A moment bootstrap for the Emery model on the Cu₂O₃ ladder

Spin-½ holes move on an infinite one-dimensional lattice with sites A, B, C, D and E in each cell. A and B are copper, and the rest oxygen. Each cell's bonds, with the far end's cell offset in brackets, are of two types:
  α (Cu–O): A–C, B–D, C–A(1), D–B(1)
  β (Cu–O): A–E, B–E
Coordination numbers are 3 for A and B, and 2 for C, D and E.

  H = Σ_bonds [−t T_ij + V n_i n_j] + Σ_sites [U d_i + ε n_i],

with T_ij = Σ_σ (c†_iσ c_jσ + h.c.), n_i = n_i↑ + n_i↓ and d_i = n_i↑ n_i↓. Here t = 1 and V = 0.5; U = 6, ε = 0 on A and B; U = 3, ε = 3 on C, D and E. There are n = 2/5 holes per site, or 2 per cell, and e is the ground-state energy per site. Which families of operators raise the lower bound on e most?

Bounds on e are rounded outwards (lower ones down, upper ones up). Gaps and percentages come from the rounded bounds.

For any operators O_a, the matrix ⟨O_a† O_b⟩ is positive semidefinite. The expectation values (moments) of a ground state averaged over the symmetries of H obey this. So the least energy of all symmetric moments that do, and that have the given density, is a lower bound, which a sum of squares certifies. Sites are named by position, so B1 is site B of cell 1. The equations of motion
  [c↑(A1), H] = −[c↑(C0) + c↑(C1) + c↑(E1)] + 6 n↓(A1) c↑(A1) + 0.5 [n(C0) + n(C1) + n(E1)] c↑(A1),
  [c↑(C0), H] = −[c↑(A0) + c↑(A1)] + 3 c↑(C0) + 3 n↓(C0) c↑(C0) + 0.5 [n(A0) + n(A1)] c↑(C0),
  [c↑(E0), H] = −[c↑(A0) + c↑(B0)] + 3 c↑(E0) + 3 n↓(E0) c↑(E0) + 0.5 [n(A0) + n(B0)] c↑(E0)
suggest which O to try.

Positive density matrices on single bonds, kept throughout, give e ≥ −0.54892. At that optimum the amplitudes g = ⟨c†_i↑ c_j↑⟩ around site A have Σg² = 3 × 0.174² ≈ 0.091, within Pauli's limit ⟨n↑⟩(1 − ⟨n↑⟩) = 0.381 × 0.619 ≈ 0.236. Operators are taken from windows: those of radius 0 to 3, counted in bonds, around the site C0 hold 1, 3, 7 and 11 sites. Taking as O every c_i and c†_i in the largest window gives −0.45319. That optimum has Σg² = 2 × 0.158² + 0.129² ≈ 0.067. The site is empty, spin up, spin down or doubly occupied with probabilities 0.216, 0.392, 0.392 and 0, for which Cauchy–Schwarz allows 0.392(√0.216 + √0)² ≈ 0.085. Adding b_iσ = (2n_i,−σ − 1)c_iσ gives −0.38436. With windows of radius 0, 1, 2 and 3 this bound is −0.54892, −0.48988, −0.43913 and −0.38436.

Upper bounds come from trial states. Uncorrelated sites, filled at random so as to minimize just the on-site terms, have energy 0. A Hartree–Fock state in a doubled cell (local spins up to 0.42, hardly any net spin) gives e ≤ −0.29574. Matrix-product states of bond dimension 16, 40 and 100 give e ≤ −0.30048, −0.30216 and −0.30261. A gap is the distance from a lower bound to −0.30261, relative to the energy 0.30261 gained over the uncorrelated sites.

Each round now tries every remaining family and keeps the best. One-site operators fill the window of radius 3, and the others that of radius 2, which has 6 bonds. Here a pair i, j is a bond; l is two bonds from i; ñ_i = n_i − 1; S is the spin. Adjoints and all spin components are included. The 3-site ρ is the density matrix of the sites A0 B0 E0, A0 C0 E0, A0 C0 A1 and C0 A1 C1. A ground state also has ⟨[H, O]⟩ = 0, which is tried for number-conserving O of low degree whose equation needs no new moments. Each entry is the rise of the rounded lower bound, in percent of the distance 0.08175 from −0.38436 to the upper bound, and 0 stands for anything under 0.05.
family | new moments at first | round 1 | round 2 | round 3 | round 4 | round 5 | round 6
{n_i, n_i², S_i, c†_i c_j} | 165 | 31.3 | 1.4 | 0.2 | 0.2 | 0.1 | 0.1
{c_i c_i, c_i c_j} | 53 | 13.6 | 0 | 0 | 0 | 0 | 0
ñ_i c_j | 110 | 42.2 | 14.2 | kept | kept | kept | kept
S_i c_j | 128 | 59.3 | kept | kept | kept | kept | kept
c†_i c_j c_j | 109 | 0.1 | 1.3 | 0.9 | 0.9 | kept | kept
S_i S_j | 21 | 0 | 0 | 0 | 0 | 0 | 0
{c†_i b_j, b†_i b_j} | 193 | 6.6 | 0 | 0 | 0 | 0 | 0
S_i b_j | 128 | 48.0 | 0.6 | 0.6 | 0.5 | 0.5 | kept
c_i c_l | 28 | 0 | 0 | 0 | 0 | 0 | 0
3-site ρ | 215 | 45.8 | 13.6 | 1.9 | kept | kept | kept
⟨[H, O]⟩ = 0 | 0 | no equations | no equations | 0.1 | 0.2 | 0.1 | 0.1
Once S_i c_j is in, the gain from c†_i c_j c_j grows from 0.1% to 1.3%. Most of what S_i b_j offered in round 1 is also supplied by S_i c_j. Most of what 3-site ρ offered in round 1 is also supplied by S_i c_j.

In the ladder each row adds to those above it. The last columns are some uncertified means at one optimum. Sums and limits use their unrounded values.
added | moments | largest matrix | seconds for this solve alone | lower bound | gap | d_i on A and B | n_i on C and D | n_i on E | T_ij on α | T_ij on β | Σg² | its Cauchy–Schwarz limit
bonds only | 26 | 4 | <0.1 | −0.54892 | 81% | 0.000 | 0.159 | 0.159 | 0.696 | 0.696 | 0.091 | 0.091
c_i | 43 | 11 | <0.1 | −0.45319 | 50% | 0.000 | 0.155 | 0.122 | 0.634 | 0.514 | 0.067 | 0.085
b_i | 85 | 22 | <0.1 | −0.38436 | 27% | 0.001 | 0.153 | 0.158 | 0.552 | 0.566 | 0.058 | 0.101
S_i c_j | 213 | 34 | <0.1 | −0.33592 | 11% | 0.009 | 0.133 | 0.133 | 0.511 | 0.519 | 0.049 | 0.118
ñ_i c_j | 356 | 46 | 0.2 | −0.32433 | 7.2% | 0.008 | 0.127 | 0.127 | 0.503 | 0.507 | 0.048 | 0.114
3-site ρ | 506 | 46 | 0.2 | −0.32275 | 6.7% | 0.008 | 0.125 | 0.125 | 0.501 | 0.504 | 0.047 | 0.113
c†_i c_j c_j | 648 | 58 | 0.5 | −0.32205 | 6.4% | 0.008 | 0.125 | 0.125 | 0.499 | 0.502 | 0.047 | 0.112
S_i b_j | 872 | 70 | 1 | −0.32167 | 6.3% | 0.008 | 0.125 | 0.125 | 0.498 | 0.502 | 0.047 | 0.112
⟨[H, O]⟩ = 0 | 872 | 70 | 0.8 | −0.32155 | 6.3% | 0.008 | 0.123 | 0.125 | 0.497 | 0.503 | 0.047 | 0.113
all the others at once | 1584 | 77 | 3 | −0.32122 | 6.1% | 0.008 | 0.123 | 0.124 | 0.497 | 0.502 | 0.047 | 0.113

From the bound −0.32155 after round 6, leaving out c_i costs 0.02039; b_i costs 0.00923; S_i c_j costs 0.00488; 3-site ρ costs 0.00136; ñ_i c_j costs 0.00121; c†_i c_j c_j costs 0.00065; S_i b_j costs 0.00039; ⟨[H, O]⟩ = 0 costs 0.00012.

The gap 0.01861 of the best bound splits among the terms of H by the difference of their uncertified means:
term | coefficient per site | mean in the bound | in the best trial state | part of the gap
d_i on A and B | 2.4 | 0.00847 | 0.00492 | −0.00852
d_i on C and D | 1.2 | 0.00276 | 0.00230 | −0.00055
n_i on C and D | 1.2 | 0.12321 | 0.10877 | −0.01733
d_i on E | 0.6 | 0.00277 | 0.00250 | −0.00016
n_i on E | 0.6 | 0.12435 | 0.10981 | −0.00872
T_ij on α bonds | −0.8 | 0.49712 | 0.45105 | 0.03686
n_i n_j on α bonds | 0.4 | 0.04925 | 0.04620 | −0.00122
T_ij on β bonds | −0.4 | 0.50180 | 0.45511 | 0.01868
n_i n_j on β bonds | 0.2 | 0.04863 | 0.04656 | −0.00041
These approximate parts add up to 0.01863.

Result: −0.32122 ≤ e ≤ −0.30261, a gap of 6.1%. The best mean-field energy found, −0.29574, is too high by 0.00687 to 0.02548.